Spin conditions in density-matrix bounds: silylcyclobutadiene (C₄H₆Si) with Si–C4 at 3.2 Å, (6e, 6o)

The model geometry is Cs, with these bond lengths in Å: C1–C2 1.33; C1–C4 1.57; C2–C3 1.54; C3–C4 1.34; Si–C4 1.86; C1–H1 1.07; C2–H2 1.07; C3–H3 1.07; Si–H4, Si–H6 1.47; Si–H5 1.46. Angles: C4–C1–C2 90°, Si–C4–C1 134°, H1–C1–C2 136°, H2–C2–C1 136°, H3–C3–C2 134°, H5–Si–C4 109°, H4–Si–C4 109°. Dihedrals: H4–Si–C4–C1 −59°, C4–C1–C2–C3 0°, Si–C4–C1–C2 180°, H1–C1–C2–C3 180°, H2–C2–C1–C4 180°, H3–C3–C2–C1 180°, H5–Si–C4–C1 180°. From there Si–C4 is set to 3.2 Å, the pieces moving rigidly. H is the Coulomb Hamiltonian of 6 electrons in the 6 natural orbitals of a CASSCF/6-31G solution, averaged equally over ³A′ and ¹A′, with 19 inner orbitals (17 a′, 2 a″) kept full. This finite model is defined by its integrals in double precision, and its lower bounds say nothing about the continuum.

Orbitals (Cs labels; main atomic weights):
1 (a″): π(C–C); C2 2p 32%, C1 2p 31%, C3 2p 20%
2 (a″): mixed; C3/C4 2p 62%, C1 2p 19%
3 (a′): σ(Si–C4); Si 3p 40%, C4 2p 37%
4 (a′): σ*(Si–C4); Si 3p 42%, C4 2p 30%
5 (a″): mixed; C4 2p 32%, C3 2p 30%, C1 2p 19%
6 (a″): π*(C–C); C2 2p 32%, C1 2p 31%, C3 2p 19%

The determinant Φ with occupations |221100⟩ and unpaired spins up lies at −443.4610 hartree. E is H's lowest triplet eigenvalue, in millihartree (mEh) from there, and −E will be called the correlation energy. How much does each way of imposing the spin tighten the lower bound, and can the bounds order the triplet and the singlet of this H?

Energy bounds are rounded outwards (lower ones down, upper ones up), unless marked ≈. The gaps and percentages that follow come from the printed numbers.

⟨H⟩ is linear in the one- and two-electron density matrices (the moments), so its minimum under conditions that every state obeys is a lower bound, here certified in interval arithmetic. The minimizing moments are called the optimum. With annihilators a, occupations n = a†a and their total N, ⟨B†B⟩ ≥ 0 for any linear combination B of monomials aa (D), a†a† (Q) or a†a (G). For aaa (T1) or a†aa (T2), the three-electron terms cancel in ⟨B†B + BB†⟩ ≥ 0. T2′ is ⟨B†B + CC†⟩ ≥ 0, where C is of type a†aa and B adds single annihilators to it.

Full CI (93 ³A′ functions) gives a state Ψ with the leading weights |221100⟩ 0.781, |201120⟩ 0.064, |111111⟩ 0.046, |212010⟩ 0.041, |211110⟩ 0.019, |210210⟩ 0.0097 and occupations 1.906, 1.725, 1.035, 0.965, 0.274, 0.095. Ψ proves E ≤ −85.195 and is numerically exact, so a lower bound's gap to that is its own slack. The lowest singlet (¹A′, led by |222000⟩ 0.695, |220200⟩ 0.138) is at most −123.824, the lowest quintet (⁵A′, led by |211110⟩ 0.895, |121101⟩ 0.063) is at most −20.9 and the lowest septet (⁷A′, led by |111111⟩ 1.00) is at most 250.1.

With only ⟨X(N − 6)⟩ = 0, for X = 1 or a†a, every spin is admitted, so the singlet caps the bound at −123.824. ⟨X(S_z − 1)⟩ = 0 admits every S ≥ 1. ⟨S²⟩ = 2 on spin-averaged moments admits mixtures, such as 2/3 singlet and 1/3 quintet (2/3×0 + 1/3×6 = 2). Those trial states give 2/3×(−123.824) + 1/3×(−20.9) ≈ −89.5, which is below E and caps that bound. One can also fix ⟨S²⟩ together with any S_z of the triplet. In the top component, S_z = 1, which is Ψ's and has 4 ↑ and 2 ↓ electrons, ⟨S₋S₊⟩ = 2 − 1×2 = 0, so ⟨XS₊⟩ = 0 as well.

Lower bounds on E, with gaps over the correlation energy:
imposed | moments | DQG | DQG+T1 | DQG+T1+T2′ | seconds | ⟨S²⟩ at DQG
no spin | 204 | −132.4 (55%) | −126.1 (48%) | −124.2 (46%) | 0.09/0.2/0.8 | 0.08
S², averaged | 204 | −113.1 (33%) | −99.11 (16%) | −92.57 (8.7%) | 0.09/0.2/0.8 | 2.00
S_z = 1 alone | 500 | −89.24 (4.7%) | −85.985 (0.93%) | −85.274 (0.093%) | 0.3/0.6/3.3 | 2.01
S², S_z = 0 | 500 | −112.9 (33%) | −98.73 (16%) | −92.52 (8.6%) | 0.4/0.5/2.4 | 2.00
S², S_z = 1, S₊ | 500 | −88.93 (4.4%) | −85.864 (0.79%) | −85.267 (0.085%) | 0.3/0.5/3.4 | 2.00

The top component closes 87% of the averaged DQG gap. In a true triplet, the projection theorem gives that component's n↑, n↓ = n/2 ± 1/2 ⟨s·S⟩ for an orbital with occupation n and spin s. At the DQG optima (uncertified):
orbital | n↑, n↓ in Ψ | top component | averaged n | averaged ⟨s·S⟩ | implied n↑, n↓
1 | 0.956, 0.950 | 0.959, 0.943 | 1.892 | 0.013 | 0.953, 0.940
2 | 0.894, 0.831 | 0.897, 0.744 | 1.523 | 0.509 | 1.016, 0.507
3 | 0.982, 0.053 | 0.968, 0.138 | 1.497 | 0.479 | 0.988, 0.509
4 | 0.948, 0.017 | 0.870, 0.033 | 0.536 | 0.520 | 0.528, 0.008
5 | 0.169, 0.106 | 0.249, 0.100 | 0.440 | 0.459 | 0.450, −0.010
6 | 0.051, 0.044 | 0.057, 0.041 | 0.111 | 0.020 | 0.066, 0.046
No triplet has n₂↑ = 1.016 or n₅↓ = −0.010.

With S_z = 1 alone, the DQG optimum breaks ⟨XS₊⟩ = 0 for X = a†₅↓a₅↑.
term of XS₊ | Ψ | that optimum
a†₁↑a†₅↓a₅↑a₁↓ | −0.007 | −0.008
a†₂↑a†₅↓a₅↑a₂↓ | 0.010 | 0.013
a†₃↑a†₅↓a₅↑a₃↓ | −0.005 | −0.002
a†₄↑a†₅↓a₅↑a₄↓ | −0.005 | 0.001
n₅↓ − n₅↑n₅↓ | 0.029 | 0.035
a†₅↓a†₆↑a₆↓a₅↑ | −0.022 | −0.022
sum | 0.000 | 0.017

Even in the top component, the DQG optimum violates T1, for example on orbitals 1 [π(C–C)], 2 [mixed] and 6 [π*(C–C)]. Take B₁ = a₆↑a₂↑a₁↓ and B₂ = a₆↓a₂↑a₁↑ (braces are anticommutators).
rounded mean of | Ψ | DQG
{B₁†, B₁} = n₁↓n₂↑n₆↑ + (1−n₁↓)(1−n₂↑)(1−n₆↑) = 1 − n₁↓ − n₂↑ − n₆↑ + n₁↓n₂↑ + n₁↓n₆↑ + n₂↑n₆↑ | 0.019 | 0.006
{B₂†, B₂} = n₁↑n₂↑n₆↓ + (1−n₁↑)(1−n₂↑)(1−n₆↓) | 0.003 | −0.002
{B₁†, B₂} = [n₂↑ + (1−n₂↑)]a†₁↓a†₆↑a₆↓a₁↑ = a†₁↓a†₆↑a₆↓a₁↑ | 0.006 | 0.007
The last column's −0.002 for B₂ is already impossible, and the cross term makes it worse. For B = B₁ − B₂, ⟨B†B + BB†⟩ = 0.006 − 0.002 − 2×0.007 = −0.010, against 0.010 in Ψ. Alone, this 2×2 block gives E ≥ −88.64, closing 7.8% of the gap.

There too, the DQG optimum violates T2, for example on orbitals 1 [π(C–C)], 2, 5 [mixed] and 6 [π*(C–C)]. Take B₁ = a†₁↑a₆↑a₂↓, B₂ = a†₁↑a₅↑a₁↓ and B₃ = a†₂↑a₆↑a₁↓.
rounded mean of | Ψ | DQG
{B₁†, B₁} = (1−n₁↑)n₂↓n₆↑ + n₁↑(1−n₂↓)(1−n₆↑) = n₁↑ − n₁↑n₂↓ − n₁↑n₆↑ + n₂↓n₆↑ | 0.1377 | 0.2322
{B₂†, B₂} = (1−n₁↑)n₁↓n₅↑ + n₁↑(1−n₁↓)(1−n₅↑) | 0.0364 | 0.0364
{B₃†, B₃} = n₁↓(1−n₂↑)n₆↑ + (1−n₁↓)n₂↑(1−n₆↑) | 0.0200 | 0.0106
{B₁†, B₂} = [(1−n₁↑) + n₁↑]a†₂↓a†₆↑a₅↑a₁↓ = a†₂↓a†₆↑a₅↑a₁↓ | −0.0539 | −0.0847
{B₁†, B₃} = −[n₆↑ + (1−n₆↑)]a†₂↑a†₂↓a₁↓a₁↑ = −a†₂↑a†₂↓a₁↓a₁↑ | −0.0275 | −0.0238
{B₂†, B₃} = −[n₁↓ + (1−n₁↓)]a†₂↑a†₅↑a₆↑a₁↑ = −a†₂↑a†₅↑a₆↑a₁↑ | 0.0219 | 0.0211
For B = B₁ + 3B₂ − 3B₃, the last column gives ⟨B†B + BB†⟩ = 0.2322 + 9×0.0364 + 9×0.0106 − 6×0.0847 + 6×0.0238 − 18×0.0211 = −0.0900, against 0.0927 in Ψ. Alone, this 3×3 block gives E ≥ −88.84, closing 2.4% of the gap.

With averaged moments, the DQG optimum violates T1, for example on orbitals 3 [σ(Si–C4)], 4 [σ*(Si–C4)] and 5 [mixed]. Take B₁ = a₅↑a₄↑a₃↓ and B₂ = a₅↓a₄↑a₃↑.
rounded mean of | averaged Ψ | DQG
{B₁†, B₁} = n₃↓n₄↑n₅↑ + (1−n₃↓)(1−n₄↑)(1−n₅↑) = 1 − n₃↓ − n₄↑ − n₅↑ + n₃↓n₄↑ + n₃↓n₅↑ + n₄↑n₅↑ | 0.157 | 0.037
{B₂†, B₂} = n₃↑n₄↑n₅↓ + (1−n₃↑)(1−n₄↑)(1−n₅↓) | 0.317 | 0.015
{B₁†, B₂} = [n₄↑ + (1−n₄↑)]a†₃↓a†₅↑a₅↓a₃↑ = a†₃↓a†₅↑a₅↓a₃↑ | −0.003 | 0.067
In the last column the cross term's size exceeds the Cauchy–Schwarz limit √(0.037×0.015) = 0.024. For B = B₁ − B₂, ⟨B†B + BB†⟩ = 0.037 + 0.015 − 2×0.067 = −0.082, against 0.480 in the averaged Ψ.

The singlet is bounded with averaged moments and ⟨S²⟩ = 0. With the top component's bounds and the two trial energies, that encloses its height above the triplet.
conditions | singlet ≥ | at least | at most
DQG | −131.43 | −131.43 − (−85.195) = −46.235 | −123.824 − (−88.93) = −34.894
DQG+T1 | −125.768 | −125.768 − (−85.195) = −40.573 | −123.824 − (−85.864) = −37.960
DQG+T1+T2′ | −124.105 | −124.105 − (−85.195) = −38.910 | −123.824 − (−85.267) = −38.557
DQG proves that the singlet is the lower of the two in these orbitals, and the last rung pins the splitting to a width of 0.353, or 0.91% of the trial energies' difference.